Bounds from concavity in the Hubbard model on the sawtooth chain at n = 3/4

Spin-½ electrons move on an infinite one-dimensional lattice with sites A and B in each cell. Each cell's bonds, with the far end's cell offset in brackets, are of two types:
  α (base): A–A(1)
  β (teeth): A–B, B–A(1)
Coordination numbers are 4 for A, and 2 for B.

  H = −Σ_bonds t T_ij + Σ_sites U d_i,

with T_ij = Σ_σ (c†_iσ c_jσ + h.c.), n_i = n_i↑ + n_i↓ and d_i = n_i↑ n_i↓. Here t = 1 and U = 2. There are n = 3/4 electrons per site, or 3/2 per cell, and e is the ground-state energy per site. What do energy bounds at other values of U prove about w = ⟨∂H/∂U⟩ per site, in any ground state at U = 2?

Bounds on e and w are rounded outwards (lower ones down, upper ones up). Gaps come from the printed numbers.

Here w = 0.5⟨d_i on A⟩ + 0.5⟨d_i on B⟩, averaged over equivalent terms. The ground state at U = 2 is a trial state at any other U, so e(U) ≤ e(2) + (U − 2)w. A lower bound at a larger U therefore limits w from below, and one at a smaller U from above.

Lower bounds come from Anderson's argument. In a symmetry-averaged state equivalent terms have equal means, so one cell of H − μ Σ n_i has the same mean as any cluster operator h with the same total coefficient for each type of term. That mean is at least the lowest level of h over all particle numbers. The coefficients are optimized on the sites A0 B0 A1 B1, and then on A0 B0 A1 B1 A2 B2 A3, there with T_ij and S_i·S_j allowed on further pairs (S_i the spin at i), in 2 s a point. Sites are named by position, so B1 is site B of cell 1. Upper bounds are from matrix-product states of bond dimension up to 56. The gap between the two is given relative to the energy that the upper bound gains over uncorrelated sites, filled at random so as to minimize just the on-site terms. These have energy 0.

At U = 2, with sites numbered from 1 as listed, the coefficients on four sites, at μ = 0.38, round to
  h = −T_13 − 0.23 T_12 − 0.92 T_23 − 0.85 T_34 + 0.34 d_1 + 1.66 d_3 + 1.78 d_2 + 0.22 d_4 − 0.36 n_1 − 0.02 n_3 − 0.51 n_2 + 0.13 n_4.
With 0, 1, 2, … electrons the lowest levels are about 0.00, −1.89, −3.446, −3.457, −3.444, −3.28, −2.45, −0.29, 2.48. The proved minimum gives e ≥ [−3.4574 + 0.38 × 1.5]/2 ≥ −1.444.

At U = 4, the coefficients on four sites, at μ = 0.48, round to
  h = −T_13 − 0.13 T_12 − 0.96 T_23 − 0.91 T_34 + 0.66 d_1 + 3.34 d_3 + 2.59 d_2 + 1.41 d_4 − 0.3 n_1 − 0.18 n_3 − 0.46 n_2 − 0.02 n_4.
The levels are about 0.00, −1.95, −3.327, −3.336, −3.24, −2.53, −1.02, 1.93, 6.08. The proved minimum gives e ≥ [−3.3357 + 0.48 × 1.5]/2 ≥ −1.308. A separate certificate, not shown, has less rounded coefficients, and its own minimum over all particle numbers gives −1.307.

The table's other lower bounds, including all those on 7 sites, come from separate certificates that are not shown. Unless stated otherwise, what follows uses the better lower bound in each row.
U | lower bound, 4 sites | lower bound, 7 sites | upper bound | gap
0 | −1.651 | −1.517 | – | –
0.5 | −1.589 | −1.448 | – | –
1 | −1.535 | −1.386 | −1.355 | 2.3%
1.5 | −1.487 | −1.330 | – | –
2 | −1.444 | −1.280 | −1.248 | 2.6%
3 | −1.369 | −1.194 | – | –
4 | −1.307 | −1.125 | −1.090 | 3.2%
6 | −1.214 | −1.025 | – | –
8 | −1.149 | −0.957 | – | –

The chords from U = 2 are:
  to 0: w ≤ (−1.248 + 1.517)/2 ≤ 0.135
  to 0.5: w ≤ (−1.248 + 1.448)/1.5 ≤ 0.134
  to 1: w ≤ (−1.248 + 1.386) ≤ 0.138
  to 1.5: w ≤ (−1.248 + 1.330)/0.5 ≤ 0.164
  to 3: w ≥ (−1.194 + 1.248) ≥ 0.054
  to 4: w ≥ (−1.125 + 1.248)/2 ≥ 0.061
  to 6: w ≥ (−1.025 + 1.248)/4 ≥ 0.055
  to 8: w ≥ (−0.957 + 1.248)/6 ≥ 0.048
So 0.061 ≤ w ≤ 0.134, from U = 4 and 0.5. The trial state has 0.097 (uncertified). With four sites the range is 0.016 to 0.202. The short chord to 3 is not the best, and over so small a step the gap 0.032 amounts to 0.032 in w.

At U = 1 the best chords go to 3 and 0: w ≥ (−1.194 + 1.355)/2 ≥ 0.080 and w ≤ (−1.355 + 1.517) ≤ 0.162, against 0.118 in the trial state.
At U = 4 the best chords go to 8 and 2: w ≥ (−0.957 + 1.090)/4 ≥ 0.033 and w ≤ (−1.090 + 1.280)/2 ≤ 0.095, against 0.063 in the trial state.
These two ranges overlap, so they do not prove that w changes at all. Concavity also fills in the table: e(2.5) is at least the average of −1.280 and −1.194, so at least −1.237, and at most −1.248 + 0.5 × (0.134) ≤ −1.181.